Ground-state bootstrap of a loop of three Josephson junctions

Superconducting islands 1 and 2 and the ground, 0, are joined by the junctions 1–0, 1–2 (flux phase π) and 2–0 (two pairs at a time). A junction of the default area, 1, has capacitance C and Josephson energy 1, in units of e²/2C. H = 4nᵀc⁻¹n + V, where c is the capacitance matrix in units of C, nⱼ = −i ∂/∂φⱼ counts Cooper pairs, with no cut-off, and
  V = −cos φ₁ + cos(φ₁ − φ₂) − cos 2φ₂.
Bound the ground energy E₀ on both sides.

Bounds, including derived ones, are rounded outwards (lower ones down, upper ones up). Gaps and growth factors come from the printed numbers.

Here c = [2, −1; −1, 2], so the charging energy is (8n₁² + 8n₁n₂ + 8n₂²)/3. The ground state is invariant under (φ₁, φ₂) → (−φ₁, −φ₂). For an angle θ, write i[H, θ] = 2κm with [θ, m] = i, and V′ = i[m, V]. The stationarity of m sin tθ is the recursion 2κt⟨m cos tθ m⟩ = ⟨V′ sin tθ⟩ − ½κt³⟨cos tθ⟩. For instance, at t = 1:
  θ = φ₁: κ = 8/3, m = n₁ + 0.5n₂, V′ = sin φ₁ − 0.5 sin(φ₁ − φ₂) + sin 2φ₂
    ⟨m cos θ m⟩ = (6 − 16⟨cos φ₁⟩ − 3⟨cos φ₂⟩ − 6⟨cos 2φ₁⟩ + 3⟨cos(2φ₁ − φ₂)⟩ − 6⟨cos(φ₁ + 2φ₂)⟩ + 6⟨cos(φ₁ − 2φ₂)⟩)/64
  θ = φ₁ − φ₂: κ = 8/3, m = 0.5n₁ − 0.5n₂, V′ = 0.5 sin φ₁ − sin(φ₁ − φ₂) − sin 2φ₂
    ⟨m cos θ m⟩ = (−6 + 3⟨cos φ₂⟩ + 6⟨cos(φ₁ + φ₂)⟩ − 16⟨cos(φ₁ − φ₂)⟩ − 3⟨cos(2φ₁ − φ₂)⟩ + 6⟨cos(2φ₁ − 2φ₂)⟩ − 6⟨cos(φ₁ − 3φ₂)⟩)/64
  θ = 2φ₂: κ = 32/3, m = 0.25n₁ + 0.5n₂, V′ = 0.25 sin φ₁ + 0.25 sin(φ₁ − φ₂) + sin 2φ₂
    ⟨m cos θ m⟩ = (12 − 3⟨cos(φ₁ + φ₂)⟩ − 128⟨cos 2φ₂⟩ − 3⟨cos(φ₁ + 2φ₂)⟩ + 3⟨cos(φ₁ − 2φ₂)⟩ + 3⟨cos(φ₁ − 3φ₂)⟩ − 12⟨cos 4φ₂⟩)/512

For a real periodic F, H is the local energy ε = (H exp F)/exp F plus a positive form in the operators ∂ⱼ − ∂ⱼF. Take
  F = 0.27 cos φ₁ − 0.27 cos(φ₁ − φ₂) + 0.09 cos 2φ₂
  ∂₁F = −0.27 sin φ₁ + 0.27 sin(φ₁ − φ₂)
  ∂₂F = −0.27 sin(φ₁ − φ₂) − 0.18 sin 2φ₂
  ε = −0.2376 − 0.28 cos φ₁ + 0.0972 cos φ₂ + 0.0972 cos 2φ₁ + 0.0648 cos(φ₁ + φ₂) + 0.28 cos(φ₁ − φ₂) − 0.04 cos 2φ₂ − 0.0972 cos(2φ₁ − φ₂) + 0.0648 cos(φ₁ + 2φ₂) − 0.0648 cos(φ₁ − 2φ₂) + 0.0972 cos(2φ₁ − 2φ₂) − 0.0648 cos(φ₁ − 3φ₂) + 0.0432 cos 4φ₂
A sum of squares proves ε ≥ −0.81, so E₀ ≥ −0.81. With more harmonics,
  F = 0.34 cos φ₁ − 0.08 cos φ₂ − 0.01 cos 2φ₁ − 0.34 cos(φ₁ − φ₂) + 0.08 cos 2φ₂ + 0.01 cos(2φ₁ − φ₂) − 0.01 cos(2φ₁ − 2φ₂)
  ε = (−2643 − 734 cos φ₁ − 176 cos φ₂ + 388 cos 2φ₁ + 204 cos(φ₁ + φ₂) + 734 cos(φ₁ − φ₂) − 1040 cos 2φ₂ − 136 cos 3φ₁ + 16 cos(2φ₁ + φ₂) − 588 cos(2φ₁ − φ₂) + 544 cos(φ₁ + 2φ₂) − 204 cos(φ₁ − 2φ₂) − 256 cos 3φ₂ + 4 cos 4φ₁ + 170 cos(3φ₁ − φ₂) − 32 cos(2φ₁ + 2φ₂) + 388 cos(2φ₁ − 2φ₂) − 544 cos(φ₁ − 3φ₂) + 256 cos 4φ₂ − 6 cos(4φ₁ − φ₂) − 170 cos(3φ₁ − 2φ₂) + 16 cos(2φ₁ − 3φ₂) + 7 cos(4φ₁ − 2φ₂) + 136 cos(3φ₁ − 3φ₂) − 32 cos(2φ₁ − 4φ₂) − 6 cos(4φ₁ − 3φ₂) + 4 cos(4φ₁ − 4φ₂))/7500
Now ε ≥ −0.63, so E₀ ≥ −0.63.

At level L, an operator O combines products of up to L of V's exponentials, and of up to L − 1 with one nⱼ. Every state has ⟨O†O⟩ ≥ 0, and the ground state is stationary and has ⟨O†[H, O]⟩ ≥ 0 too. The least and greatest ⟨H⟩ that they allow bound E₀, by exactly checked semidefinite duals. The gap is from the lower bound to the best trial energy, relative to the energy gained from V, −E₀ ≈ 0.416.

L | operators | lower, from ⟨O†O⟩ alone | lower | upper | gap | seconds
1 | 9 | −0.840 | −0.539 | none | 0.30 | 0.08
2 | 39 | −0.4234 | −0.41671 | 1.416 | 0.0017 | 0.6
3 | 103 | −0.416087 | −0.416015070 | 0.469 | 5.8×10⁻⁸ | 16

Trial states give E₀ ≤ −0.255 (a product state) and E₀ ≤ −0.416015046 (all |nⱼ| ≤ 15). The bootstrap's upper bound can't pass about −0.058, the ground energy with n shifted by (0, 0.5), whose commutators are the same. With constraints left out at level 2:

restriction | lower | distance from the best trial energy grows by
no exponential multiplies an nⱼ | −0.427 | ×16
only multiples of one term's angle | −0.429 | ×19
no product of two exponentials | −0.449 | ×47
no new operator uses φ₁ | −0.441 | ×36
no new operator uses φ₁ − φ₂ | −0.441 | ×36

The constraints bound other means too. The last two columns are uncertified.

mean of | certified at level 2, with ⟨H⟩ ≤ the trial energy | an optimum of ⟨O†O⟩ ≥ 0 at level 1 | product state
cos φ₁ | [0.353, 0.373] | 0.53 | 0.38
cos(φ₁ − φ₂) | [−0.373, −0.353] | −0.53 | −0.071
cos 2φ₂ | [0.1010, 0.1088] | 0.29 | 0.10
n₁² | [0.1217, 0.1313] | 0.14 | 0.079
n₁n₂ | [−0.0665, −0.0599] | −0.069 | 0 within 10⁻⁴
n₂² | [0.0881, 0.0973] | 0.12 | 0.034

O = −sin φ₁ − sin(φ₁ − φ₂) has zero mean, ⟨O[H, O]⟩ ≤ 2.428 and ⟨O²⟩ ≥ 0.816, so E₁ − E₀ ≤ 2.976 (diagonalization gives 2.080). Second-order perturbation theory gives −0.42188, which is provably too low.